Deep tunnelling of CCl₃ in chloro(trichloromethyl)silane

The CCl₃ group of chloro(trichloromethyl)silane (SMILES Cl[SiH2]C(Cl)(Cl)Cl) turns about its C–Si bond. In cm⁻¹, on 2π-periodic functions,

H = −0.298 d²/dφ² + V, V = 1778(1 − cos 3φ)/2 + 29(1 − cos 6φ)/2.

V was fitted to MP2/def2-TZVP energies along a relaxed scan, and F = 0.298 comes from the reduced moment of inertia; the rounded numbers define H.

The ground state, of energy E₀, has period 2π/3. The lowest level whose state gains a phase exp(2πi/3) over that angle lies higher by δ. Bound δ without subtracting two energies. All claims are about this model, not about experiment.

Bounds on E₀, δ and the integrals M and R are rounded outwards (lower ones down, upper ones up), but the tabulated q± and ψ± to the nearest. Ratios, percentages and bounds on δ come from the printed numbers.

Put θ = 3φ, let ψ be the ground state, and write M = ∫ψ² dθ and R = ∫ψ⁻² dθ over one period. Write the other state as fψ, with f(θ + 2π) = exp(2πi/3)f(θ). Then δ = min 2.682∫ψ²|f′|²/∫ψ²|f|². Over any period f changes by √3|f|, so by Cauchy–Schwarz 3|f|² ≤ R∫ψ²|f′|², and δ ≥ 8.046/(MR). Since 4·29 < 1778, V rises all the way from θ = 0 to π, and ψ falls. Now try f = 1 + (exp(2πi/3) − 1)t, with t(θ) = R⁻¹∫₀^θ ψ⁻². It has |f|² = 1 − 3t(1 − t), and ψ²t ≤ θ/R up to π, so ∫ψ²|f|² ≥ M − 3π²/R and δ ≤ 8.046/(MR − 3π²).

A rough E₀ is enough. With c = cos θ, exp(13.15c) has local energy 454.2219 − 853.7317c + 434.7781c² ≥ 35.12, which is Barta's lower bound. The state cos^52(θ/2) has ⟨c⟩ = 52/53 and energy 2.682·52²/412 + 1778/106 + 29·105/(53·54) ≈ 17.602 + 16.774 + 1.064. So 35.12 ≤ E₀ ≤ 35.44.

Start at the barrier top with ψ = 1, ψ′ = 0, and follow ψ″ = qψ, q = (V − E₀)/2.682, into the well. By Sturm's comparison a larger q makes ψ larger. On 4 steps of 45°, use q₊ = (max V − 35.12)/2.682 or q₋ = (min V − 35.44)/2.682, with values of ψ± at each step's end:

θ | V | q₋ | q₊ | ψ₋ | ψ₊
180° to 135° | 1778.0 to 1532.1 | 558.0 | 649.8 | 5.71×10⁷ | 2.48×10⁸
135° to 90° | 1532.1 to 918.0 | 329.1 | 558.2 | 1.01×10¹⁴ | 2.95×10¹⁶
90° to 45° | 918.0 to 274.9 | 89.28 | 329.2 | 2.47×10¹⁷ | 5.24×10²²
45° to 0° | 274.9 to 0.0 | −13.21 | 89.40 | held | 1.28×10²⁶

The first entries are cosh(23.62π/4) and cosh(25.49π/4). ψ₋ is held constant from the step on which it would turn down, since the true ψ keeps rising. Integrating exactly, M ≤ 2∫ψ₊² ≤ 1.75×10⁵¹ and R ≤ 2∫ψ₋⁻² ≤ 0.0847, which already proves δ ≥ 5.42×10⁻⁵⁰ cm⁻¹. The table refines the steps, and its starred rows use 35.437 ≤ E₀ ≤ 35.4371, from 29 plane waves and a Schur complement.

steps | M | R | δ | upper/lower | time
4 | [1.02×10³⁵, 1.75×10⁵¹] | [0.0784, 0.0847] | [5.42×10⁻⁵⁰, 1.01×10⁻³³] | 1.9×10¹⁶ | 1 ms
20 | [2.19×10⁴², 3.62×10⁴⁵] | [0.07845, 0.07870] | [2.82×10⁻⁴⁴, 4.69×10⁻⁴¹] | 1700 | 2 ms
100 | [4.42×10⁴³, 1.99×10⁴⁴] | [0.078459, 0.078481] | [5.15×10⁻⁴³, 2.33×10⁻⁴²] | 4.5 | 8 ms
500 | [7.98×10⁴³, 1.11×10⁴⁴] | [0.0784620, 0.0784716] | [9.23×10⁻⁴³, 1.29×10⁻⁴²] | 1.40 | 40 ms
2500 | [8.98×10⁴³, 9.79×10⁴³] | [0.0784628, 0.0784706] | [1.047×10⁻⁴², 1.142×10⁻⁴²] | 1.091 | 200 ms
2500* | [8.98×10⁴³, 9.53×10⁴³] | [0.07847001, 0.07847049] | [1.075×10⁻⁴², 1.142×10⁻⁴²] | 1.062 | 200 ms
20000* | [9.218×10⁴³, 9.287×10⁴³] | [0.078470216, 0.078470277] | [1.1040×10⁻⁴², 1.1124×10⁻⁴²] | 1.0076 | 1.5 s

At 2500 steps the rough E₀ accounts for 31% of ln(upper/lower). In the end E₀ is known to 0.0001 cm⁻¹ and δ to 8.4×10⁻⁴⁵, or 0.76% of itself; subtraction would need both levels to 47 digits (uncertified, it gives 1.1082×10⁻⁴²). Half a tunnelling period of the CCl₃ group in chloro(trichloromethyl)silane is about 1.5×10³¹ s. Mathieu's deep-well formula 16.092·√(2/π)·s^(3/4)·exp(−4√s), with s = 1778/2.682 ≈ 662.938 and the term 29(1 − cos 6φ)/2 ignored, gives 3.14×10⁻⁴², or 2.84 times the lower bound.

Gaps and ratios use the printed bounds unless stated. Intermediate decimals and uncertified values are each rounded from full precision. The final bounds are the row with 20000 steps, and the worked staircase is the first row.